Ising model on the fcc lattice, with J₁, J₂, J₃, J₄, J₆ and h

The infinite fcc lattice consists of the integer points (x, y, z) with x + y + z even, with metric R² = x² + y² + z². Each site has a spin σ = ±1, and H = Σ J σᵢσⱼ − Σ h σᵢ, counting each pair once, with couplings labelled by symmetry class.

class | R² | example | pairs per site
1 | 2 | (0,0,0) to (1,1,0) | 6
2 | 4 | (0,0,0) to (2,0,0) | 3
3 | 6 | (0,0,0) to (2,1,1) | 12
4 | 8 | (0,0,0) to (2,2,0) | 6
6 | 12 | (0,0,0) to (2,2,2) | 4

Bound the ground-state energy per site, E₀, for (J₁, J₂, J₃, J₄, J₆, h) = (5, 2, −1, 1, 1, 52), (5, 1, 2, −1, 1, 96) and (3, 1, 1, −1, 1, 37).

With spatial averages M = ⟨σ⟩ and C = ⟨σᵢσⱼ⟩, the energy per site is E = 6J₁C₁ + 3J₂C₂ + 12J₃C₃ + 6J₄C₄ + 4J₆C₆ − hM. An inequality that holds in every state of a small cluster can be averaged over all the cluster's symmetry images. That makes it a linear constraint on these moments in any configuration, periodic or not. Below, a, b, c, … are the values on a cluster's sites, in order, and brackets give the classes of their pairs. Each step adds a constraint that the last optimum violates, and minimizes E again. The steps were picked from a wider search, with the final certificate known.

For (5, 2, −1, 1, 1, 52), E = −52M + 30C₁ + 6C₂ − 12C₃ + 6C₄ + 4C₆. Term by term, E ≥ −110 at the moments (M, C₁, C₂, C₃, C₄, C₆) = (1, −1, −1, 1, −1, −1).
On the pair a (0,0,0), b (1,1,0) [in class 1], L₁ = ⟨(1−a)(1−b)⟩ = 1 − 2M + C₁ ≥ 0. It was −2 at the last optimum; now linear programming gives E ≥ −58 at (0, −1, −1, 1, −1, −1).
On the tetrahedron a (0,−1,−1), b (2,0,0), c (1,1,0), d (1,0,1) [bc, bd, cd in class 1; ab, ac, ad in 3], ⟨(b+c+d−a−1)²⟩ = 5 − 4M + 6C₁ − 6C₃ ≥ 1, as the sum is odd, so L₂ = 2 − 2M + 3C₁ − 3C₃ ≥ 0. It was −4; now E ≥ −50 at (1, 1, −1, 1, −1, −1).
On (0,0,0), (2,2,2) [in class 6], L₃ = ⟨(1−a)(1−b)⟩ = 1 − 2M + C₆ ≥ 0. It was −2; now E ≥ −42 at (1, 1, −1, 1, −1, 1).
On (0,0,0), (2,2,0) [in class 4], L₄ = ⟨(1−a)(1−b)⟩ = 1 − 2M + C₄ ≥ 0. It was −2, but (0, −1, −1, −1/3, −1, −1) still reaches −42.
On the regular tetrahedron a (0,0,0), b (2,2,0), c (2,0,2), d (0,2,2) [all pairs in class 4], ⟨(a+b+c+d−1)²⟩ = 5 − 8M + 12C₄ ≥ 1, so L₅ = 1 − 2M + 3C₄ ≥ 0. It was −2; now E ≥ −38 at (0, −1, −1, −1/3, −1/3, −1).
On a (0,0,0), b (2,0,0), c (0,2,0), d (0,0,2), e (2,2,2) [ab, ac, ad in 2; bc, bd, be, cd, ce, de in 4; ae in 6], ⟨(a+b+c+d+e−2)²⟩ = 9 − 20M + 6C₂ + 12C₄ + 2C₆ ≥ 1, so L₆ = 4 − 10M + 3C₂ + 6C₄ + C₆ ≥ 0. It was −2; now E ≥ −36 at (0, −1, −1, −1/3, 0, −1).
On the regular octahedron a (1,0,−1), b (1,−1,0), c (0,0,0), d (2,0,0), e (1,1,0), f (1,0,1) [ab, ac, ad, ae, bc, bd, bf, ce, cf, de, df, ef in 1; af, be, cd in 2], ⟨(a+b+c+d+e+f−3)²⟩ = 15 − 36M + 24C₁ + 6C₂ ≥ 1, so L₇ = 7 − 18M + 12C₁ + 3C₂ ≥ 0. It was −8; now E ≥ −53/2 at (1/2, 1/12, 1/3, 5/12, 0, 0).
The certificate is E + 53/2 = 4L₂ + (7/2)L₃ + (9/4)L₄ + (1/4)L₅ + (1/2)L₆ + (3/2)L₇, in which no term is negative. From above, a search of periodic cells suggests σ = −1 only where 2y − z ≡ 0, 3 mod 8 (8-site cell). Per cell 22 of 48, 8 of 24, 28 of 96, 24 of 48 and 16 of 32 pairs are antiparallel, which matches the optimum, so E₀ = −53/2.
Relative to the ordering energy (a uniformly random configuration’s energy minus this one’s), 53/2, the gap went 315%, 119%, 89%, 58%, 58%, 43%, 36%, 0, and dropping one constraint reopens it to 40% (L₂), 19% (L₃), 1.1% (L₄), 1.9% (L₅), 7.5% (L₆) or 36% (L₇). For general couplings the multipliers are −4J₃ on L₂, (J₁ − 2J₂ + 2J₃ + 8J₆)/2 on L₃, (3h − 21J₁ − 12J₂ − 18J₃ − 12J₄ − 24J₆)/4 on L₄, (11J₁ − 4J₂ + 14J₃ + 12J₄ + 8J₆ − h)/4 on L₅, (2J₂ − J₁ − 2J₃)/2 on L₆ and (J₁ + 2J₃)/2 on L₇. Varying h alone, the proof holds for 49 ≤ h ≤ 53.

For (5, 1, 2, −1, 1, 96), E = −96M + 30C₁ + 3C₂ + 24C₃ − 6C₄ + 4C₆. With L₁ to L₇, E ≥ −93 at (1, 1, −1/3, −1, 1, 1).
On (0,0,0), (2,1,1) [in class 3], L₈ = ⟨(1−a)(1−b)⟩ = 1 − 2M + C₃ ≥ 0. It was −2; now E ≥ −56 at (0, −5/6, 1, −1, 1, −1).
On (1,2,−1), (0,0,0), (2,1,1) [all pairs in class 3], (a+b+c)² ≥ 1 gives L₉ = 1 + 3C₃ ≥ 0. It was −2; now E ≥ −163/3 at (1/3, −1/3, 1, −1/3, 1, −1/3).
On the regular tetrahedron a (0,0,0), b (1,1,0), c (1,0,1), d (0,1,1) [all pairs in class 1], ⟨(a+b+c+d−1)²⟩ = 5 − 8M + 12C₁ ≥ 1, so L₁₀ = 1 − 2M + 3C₁ ≥ 0. It was −2/3; now E ≥ −52 at (1/2, 0, 2/3, 0, 1, 0).
On (0,0,0), (2,2,0), (0,0,2) [ac in 2; ab in 4; bc in 6], (b+c−a)² ≥ 1 gives L₁₁ = 1 − C₂ − C₄ + C₆ ≥ 0. It was −2/3; now E ≥ −149/3 at (2/3, 1/3, 1/3, 1/3, 1, 1/3).
On a (1,0,−1), b (1,−1,0), c (0,0,0), d (2,0,0), e (1,1,0), f (0,−1,1), g (1,0,1), k (0,1,1), add these lines, whose means follow the arrows:
  −5(a + b + c + d + e + f + g + k) → −40M
  ab + ac + ad + ae + bc + bd + bf + bg + ce + cf + cg + ck + de + dg + eg + ek + fg + gk → 18C₁
  ag + be + cd + fk → 4C₂
  af + ak + bk + df + dk + ef → 6C₃
Over 2⁸ states the least sum is −16, so L₁₂ = 8 − 20M + 9C₁ + 2C₂ + 3C₃ ≥ 0. It was −2/3; now E ≥ −95/2 at (3/4, 1/2, 1/2, 1/2, 1, 1/2).
The certificate is E + 95/2 = (3/4)L₁ + (1/2)L₃ + (57/4)L₈ + (7/2)L₁₁ + (13/4)L₁₂ + (5/2)(1 − C₄). Take σ = −1 only at (0,0,0), with periods (2,2,0), (2,0,2), (0,2,2) (8-site cell). Per cell 12 of 48, 6 of 24, 24 of 96, 0 of 48 and 8 of 32 pairs are antiparallel, which matches the optimum, so E₀ = −95/2.
Relative to the ordering energy, 95/2, the gap went 96%, 18%, 14%, 9.5%, 4.6%, 0, and dropping one constraint reopens it to 0.15% (L₁), 1.1% (L₃), 33% (L₈), 7.4% (L₁₁) or 4.6% (L₁₂). The simpler choice of σ = −1 only at (0,0,0), with periods (2,0,0), (0,2,0), (0,0,2) (4-site cell, L1₂ order) has moments (1/2, 0, 1, 0, 1, 1), so the certificate's nonzero term is L₃ = 1, and it lies (1/2)·1 = 1/2 above the lower bound.

For (3, 1, 1, −1, 1, 37), E = −37M + 18C₁ + 3C₂ + 12C₃ − 6C₄ + 4C₆. With L₁ to L₁₂, E ≥ −171/7 at (2/7, −1/21, −3/7, −1/3, 1, −3/7).
On a (0,0,0), b (2,0,0), c (1,1,0), d (0,−1,1), e (2,−1,1), f (1,1,2) [ac, ad, bc, be in 1; ab, cf, de in 2; ae, af, bd, bf, cd, ce, df, ef in 3], ⟨(a+b+c+d+e+f−3)²⟩ = 15 − 36M + 8C₁ + 6C₂ + 16C₃ ≥ 1, so L₁₃ = 7 − 18M + 4C₁ + 3C₂ + 8C₃ ≥ 0. It was −16/7; now E ≥ −23 at (0, −1/3, −1, −1/3, 1, −1).
On the sites of L₁₂, add:
  −3(a + b + c + d + e + f + g + k) → −24M
  ab + ac + ad + ae + bc + bd + bf + bg + ce + cf + cg + ck + de + dg + eg + ek + fg + gk → 18C₁
  ag + be + cd + fk → 4C₂
  af + ak + bk + df + dk + ef → 6C₃
Over 2⁸ states the least sum is −8, so L₁₄ = 4 − 12M + 9C₁ + 2C₂ + 3C₃ ≥ 0. It was −2; now E ≥ −375/19 at (2/19, −1/57, −15/19, −1/3, 1, −15/19).
On (0,0,0), (2,2,0), (1,0,1) [ac in 1; bc in 3; ab in 4], (b+c−a)² ≥ 1 gives L₁₅ = 1 − C₁ + C₃ − C₄ ≥ 0. It was −6/19; now E ≥ −39/2 at (1/2, 1/6, 0, 1/6, 1, 0).
The certificate is E + 39/2 = (15/8)L₃ + (17/8)L₁₁ + (5/16)L₁₂ + (1/8)L₁₃ + (33/16)L₁₄ + (31/8)L₁₅. Take σ = −1 only at (0,0,0), with periods (1,0,1), (1,2,−1), (−1,2,1) (4-site cell). Per cell 10 of 24, 6 of 12, 20 of 48, 0 of 24 and 8 of 16 pairs are antiparallel, which matches the optimum, so E₀ = −39/2.
Relative to the ordering energy, 39/2, the gap went 25%, 18%, 1.2%, 0, and dropping one constraint reopens it to 4.3% (L₃), 10% (L₁₁), 0.47% (L₁₃), 18% (L₁₄) or 1.2% (L₁₅). Dropping just L₁₂ costs nothing. As C₄ = 1 − (1/4)L₃ + (1/4)L₁₁ − (1/8)L₁₂ + (1/4)L₁₃ − (1/8)L₁₄ − (5/4)L₁₅, and C₄ ≤ 1 always, any configuration within ε of E₀ has 1 − (2/5)ε ≤ C₄ ≤ 1.

The searches whose results were kept took 2 s.